Three-spin clusters in a Heisenberg magnet on a tree of five sites

Site i has spin sᵢ and spin vector Sᵢ (ħ = 1). Enclose the lowest eigenvalue E₀ of
  (a) H = 2S₁·S₂ + 2S₂·S₃ + 2S₂·S₄ + S₄·S₅, with all spins 1/2
  (b) H = 3S₁·S₂ + 3S₂·S₃ + 3S₂·S₄ + 2S₄·S₅, with all spins 1/2
  (c) H = S₁·S₂ + S₂·S₃ + 2S₂·S₄ + 2S₄·S₅, with all spins 1/2

Bounds are rounded outwards (lower ones down, upper ones up). Percentages come from the rounded numbers as printed.

(a) Giving each term its own lowest eigenvalue, E₀ ≥ −21/4. On the doublets of three spins ½, the swaps 2Sᵢ·Sⱼ + ½ act as reflections in mirrors 60° apart. So a cluster with couplings u, v, w has the levels −(u + v + w)/4 ± R/2, with R² = u² + v² + w² − uv − uw − vw, and a quartet at (u + v + w)/4. Split H into these parts:
  (3/2)S₁·S₂ + (3/2)S₂·S₃ has R² = 9/4 + 9/4 − 9/4 = 9/4, minimum −3/2
  (1/2)S₁·S₂ + (1/2)S₂·S₄ has R² = 1/4 + 1/4 − 1/4 = 1/4, minimum −1/2
  (1/2)S₂·S₃ + (1/2)S₂·S₄ has R² = 1/4, minimum −1/2
  S₂·S₄ + S₄·S₅ has R² = 1 + 1 − 1 = 1, minimum −1
The shared terms add up: 3/2 + 1/2 = 2 for S₁·S₂, S₂·S₃; 1/2 + 1/2 + 1 = 2 for S₂·S₄. So E₀ ≥ −7/2 = −3.5.

For an upper bound, take −2a − 4b + 4c + 3d, where a = (1,2)(3,4), b = (1,2)(4,5), c = (2,3)(4,5), d = (1,5)(2,4) are products of singlets (↑↓ − ↓↑)/√2, with the free spin up. Between two of them, Sᵢ·Sⱼ is −3/4 or 3/4 times the overlap if their bonds link i to j in an odd or even number of steps, and otherwise 0. So
  ⟨a|H|a⟩ = (3/4)(−2) = −3/2
  ⟨a|b⟩ = −1/2, ⟨a|H|b⟩ = (−3/8)(−2 − 1) = 9/8
  ⟨a|c⟩ = 1/4, ⟨a|H|c⟩ = (3/16)(−2 − 2 + 2 − 1) = −9/16
  ⟨a|d⟩ = 1/4, ⟨a|H|d⟩ = (3/16)(−2 + 2 − 2 − 1) = −9/16
  ⟨b|H|b⟩ = (3/4)(−2 − 1) = −9/4
  ⟨b|c⟩ = −1/2, ⟨b|H|c⟩ = (−3/8)(−2 − 2 − 1) = 15/8
  ⟨b|d⟩ = −1/2, ⟨b|H|d⟩ = (−3/8)(−2 − 2 − 1) = 15/8
  ⟨c|H|c⟩ = (3/4)(−2 − 1) = −9/4
  ⟨c|d⟩ = 1/4, ⟨c|H|d⟩ = (3/16)(−2 − 2 − 2 − 1) = −21/16
  ⟨d|H|d⟩ = (3/4)(−2) = −3/2
and ⟨H⟩ = [4·(−3/2) + 16·(9/8) − 16·(−9/16) − 12·(−9/16) + 16·(−9/4) − 32·(15/8) − 24·(15/8) + 16·(−9/4) + 24·(−21/16) + 9·(−3/2)]/[4 + 16·(−1/2) − 16·(1/4) − 12·(1/4) + 16 − 32·(−1/2) − 24·(−1/2) + 16 + 24·(1/4) + 9] = −777/256 ≤ −3.0351.

Hence −3.5 ≤ E₀ ≤ −3.0351, a gap of 15% of the trial energy's depth below the spectrum's mean (at 0). Numerically (uncertified) E₀ ≈ −3.0448, so the lower bound has 98% of the slack.

(b) Term by term, E₀ ≥ −33/4. Split H into these parts:
  (5/2)S₁·S₂ + (5/2)S₂·S₃ has R² = 25/4 + 25/4 − 25/4 = 25/4, minimum −5/2
  (1/2)S₁·S₂ + (1/2)S₂·S₄ has R² = 1/4, minimum −1/2
  (1/2)S₂·S₃ + (1/2)S₂·S₄ has R² = 1/4, minimum −1/2
  2S₂·S₄ + 2S₄·S₅ has R² = 4 + 4 − 4 = 4, minimum −2
Here 5/2 + 1/2 = 3 for S₁·S₂, S₂·S₃; 1/2 + 1/2 + 2 = 3 for S₂·S₄. So E₀ ≥ −11/2 = −5.5.

For an upper bound, take −2a − 5b + 5c + 3d, where a = (1,2)(3,4), b = (1,2)(4,5), c = (2,3)(4,5), d = (1,5)(2,4). So
  ⟨a|H|a⟩ = (3/4)(−3) = −9/4
  ⟨a|b⟩ = −1/2, ⟨a|H|b⟩ = (−3/8)(−3 − 2) = 15/8
  ⟨a|c⟩ = 1/4, ⟨a|H|c⟩ = (3/16)(−3 − 3 + 3 − 2) = −15/16
  ⟨a|d⟩ = 1/4, ⟨a|H|d⟩ = (3/16)(−3 + 3 − 3 − 2) = −15/16
  ⟨b|H|b⟩ = (3/4)(−3 − 2) = −15/4
  ⟨b|c⟩ = −1/2, ⟨b|H|c⟩ = (−3/8)(−3 − 3 − 2) = 3
  ⟨b|d⟩ = −1/2, ⟨b|H|d⟩ = (−3/8)(−3 − 3 − 2) = 3
  ⟨c|H|c⟩ = (3/4)(−3 − 2) = −15/4
  ⟨c|d⟩ = 1/4, ⟨c|H|d⟩ = (3/16)(−3 − 3 − 3 − 2) = −33/16
  ⟨d|H|d⟩ = (3/4)(−3) = −9/4
and ⟨H⟩ = [4·(−9/4) + 20·(15/8) − 20·(−15/16) − 12·(−15/16) + 25·(−15/4) − 50·3 − 30·3 + 25·(−15/4) + 30·(−33/16) + 9·(−9/4)]/[4 + 20·(−1/2) − 20·(1/4) − 12·(1/4) + 25 − 50·(−1/2) − 30·(−1/2) + 25 + 30·(1/4) + 9] = −3609/740 ≤ −4.8770.

Hence −5.5 ≤ E₀ ≤ −4.8770, a gap of 13% of the trial energy's depth below the spectrum's mean (at 0). Numerically E₀ ≈ −4.8889, so the lower bound has 98% of the slack.

(c) Term by term, E₀ ≥ −9/2. Split H into these parts:
  S₁·S₂ + S₂·S₃ has R² = 1, minimum −1
  2S₂·S₄ + 2S₄·S₅ has R² = 4, minimum −2
So E₀ ≥ −3.

For an upper bound, take 2a − 2b − 2c + d, where a = (1,2)(4,5), b = (1,5)(2,4), c = (2,3)(4,5), d = (1,3)(2,4). So
  ⟨a|H|a⟩ = (3/4)(−1 − 2) = −9/4
  ⟨a|b⟩ = −1/2, ⟨a|H|b⟩ = (−3/8)(−1 − 2 − 2) = 15/8
  ⟨a|c⟩ = −1/2, ⟨a|H|c⟩ = (−3/8)(−1 − 1 − 2) = 3/2
  ⟨a|d⟩ = −1/4, ⟨a|H|d⟩ = (−3/16)(−1 + 1 − 2 − 2) = 3/4
  ⟨b|H|b⟩ = (3/4)(−2) = −3/2
  ⟨b|c⟩ = 1/4, ⟨b|H|c⟩ = (3/16)(−1 − 1 − 2 − 2) = −9/8
  ⟨b|d⟩ = 1/2, ⟨b|H|d⟩ = (3/8)(−2) = −3/4
  ⟨c|H|c⟩ = (3/4)(−1 − 2) = −9/4
  ⟨c|d⟩ = −1/4, ⟨c|H|d⟩ = (−3/16)(1 − 1 − 2 − 2) = 3/4
  ⟨d|H|d⟩ = (3/4)(−2) = −3/2
and ⟨H⟩ = [4·(−9/4) − 8·(15/8) − 8·(3/2) + 4·(3/4) + 4·(−3/2) + 8·(−9/8) − 4·(−3/4) + 4·(−9/4) − 4·(3/4) − 3/2]/[4 − 8·(−1/2) − 8·(−1/2) + 4·(−1/4) + 4 + 8·(1/4) − 4·(1/2) + 4 − 4·(−1/4) + 1] = −39/14 ≤ −2.7857.

Hence −3 ≤ E₀ ≤ −2.7857, a gap of 7.7% of the trial energy's depth below the spectrum's mean (at 0). Numerically E₀ ≈ −2.7939, so the lower bound has 96% of the slack.